Two equal rooms joined by two doors

The hard box 0 < x < 6, 0 < y < 7 has a thin hard wall at x = 3, open for 0 < y < 1 and 3 < y < 5. Bound the lowest levels of the continuum −∇².

Bounds, including those on the lowest level's shift, are rounded outwards (lower ones down, upper ones up). Gaps and the shift come from the printed numbers.

Without the wall, the first levels are 85π²/1764 = 0.4756 and 193π²/1764 = 1.080. With the doors shut, the first is 58π²/441 = 1.29804. At energy E, the mode sin qy with q = mπ/7 has κ = √(q² − E), and with unit value at the wall and zero at both ends, its slope drops there by D = 2κ coth 3κ.

Weinstein's method lowers the levels by relaxing ψ = 0 on the wall to the single condition ∫gψ dy = 0. Take g = 1 on (1, 1.25), 3 on (1.25, 2.75), 12 on (2.75, 3), 12 on (5, 5.25) and 2 on (5.25, 7), so that G = ∫g sin qy dy = [cos(q) + 2 cos(5q/4) + 9 cos(11q/4) − 12 cos(3q) + 12 cos(5q) − 10 cos(21q/4) − 2 cos(7q)]/q. At E = 0.951:

m | κ | D | G | G²/D ≤
1 | 0.8658i | −2.861 | 9.995 | −34.91
2 | 0.3812i | 0.3471 | 0.664 | 1.28
3 | 0.9283 | 1.871 | 4.160 | 9.25
4 | 1.507 | 3.015 | −5.437 | 9.81
5 | 2.021 | 4.042 | −3.022 | 2.26
6 | 2.510 | 5.020 | 3.419 | 2.33
7 | 2.9864 | 5.973 | 0.093 | 0.01
8 | 3.4554 | 6.911 | −3.148 | 1.44
9 | 3.9197 | 7.839 | 0.489 | 0.04
10 | 4.381 | 8.762 | −2.268 | 0.59

The later terms add at most 7.73, for a total of at most −0.17. A negative total means that the constraint removes the one level below E, so λ₁ ≥ 0.951. From above, let ψ solve −∇²ψ = Eψ in each room. Across the doors it is piecewise linear, with 0 at the ends and 0 at 0.5, 5 at 3.5, 6 at 4 and 5 at 4.5. Its transform is F = [−10 sin(3q) + 8 sin(7q/2) + 4 sin(4q) + 8 sin(9q/2) − 10 sin(5q)]/q². At E = 1.02:

m | κ | D | F | F²D ≤
1 | 0.90475i | −3.973 | 7.645 | −232.2
2 | 0.46294i | 0.1704 | −3.202 | 1.8
3 | 0.8904 | 1.798 | −5.201 | 48.7
4 | 1.484 | 2.969 | 4.470 | 59.4
5 | 2.004 | 4.008 | 2.017 | 16.4
6 | 2.496 | 4.992 | −3.439 | 59.1
8 | 3.4454 | 6.891 | 1.396 | 13.5
9 | 3.911 | 7.822 | −0.253 | 0.6
10 | 4.373 | 8.746 | 0.059 | 0.1
11 | 4.8324 | 9.665 | −0.416 | 1.7

The modes that the table skips have F = 0. The later terms add at most 21.1, for a total of at most −9.8. This has the sign of ∫|∇ψ|² − Eψ², so λ₁ ≤ 1.02. With several functions of each kind the sums become matrices, whose negative eigenvalues count the levels. The first row below starts afresh, with a constant g on each piece of wall and a single hat function in each door, and later rows subdivide these, most finely near the wall's tips. Levels that the first row already fixes to within 0.05% are left out.

functions g, ψ | λ₁ | λ₃ | λ₅ | λ₁'s gap/shift | time
2, 2 | 0.83 to 1.06 | 1.755 to 1.851 | 2.34 to 2.71 | 72% | 0.1 s
10, 7 | 0.962 to 0.993 | 1.805 to 1.820 | 2.615 to 2.646 | 9.7% | 0.2 s
17, 14 | 0.9734 to 0.9816 | 1.810 to 1.814 | 2.628 to 2.637 | 2.6% | 0.3 s
34, 31 | 0.97702 to 0.97776 | 1.811 to 1.813 | 2.631 to 2.633 | 0.23% | 0.5 s

The shift of λ₁ from the shut room is 0.3202 to 0.3211, and the table divides by the first. This shift is also the splitting from the lowest odd state, since that ignores the doors.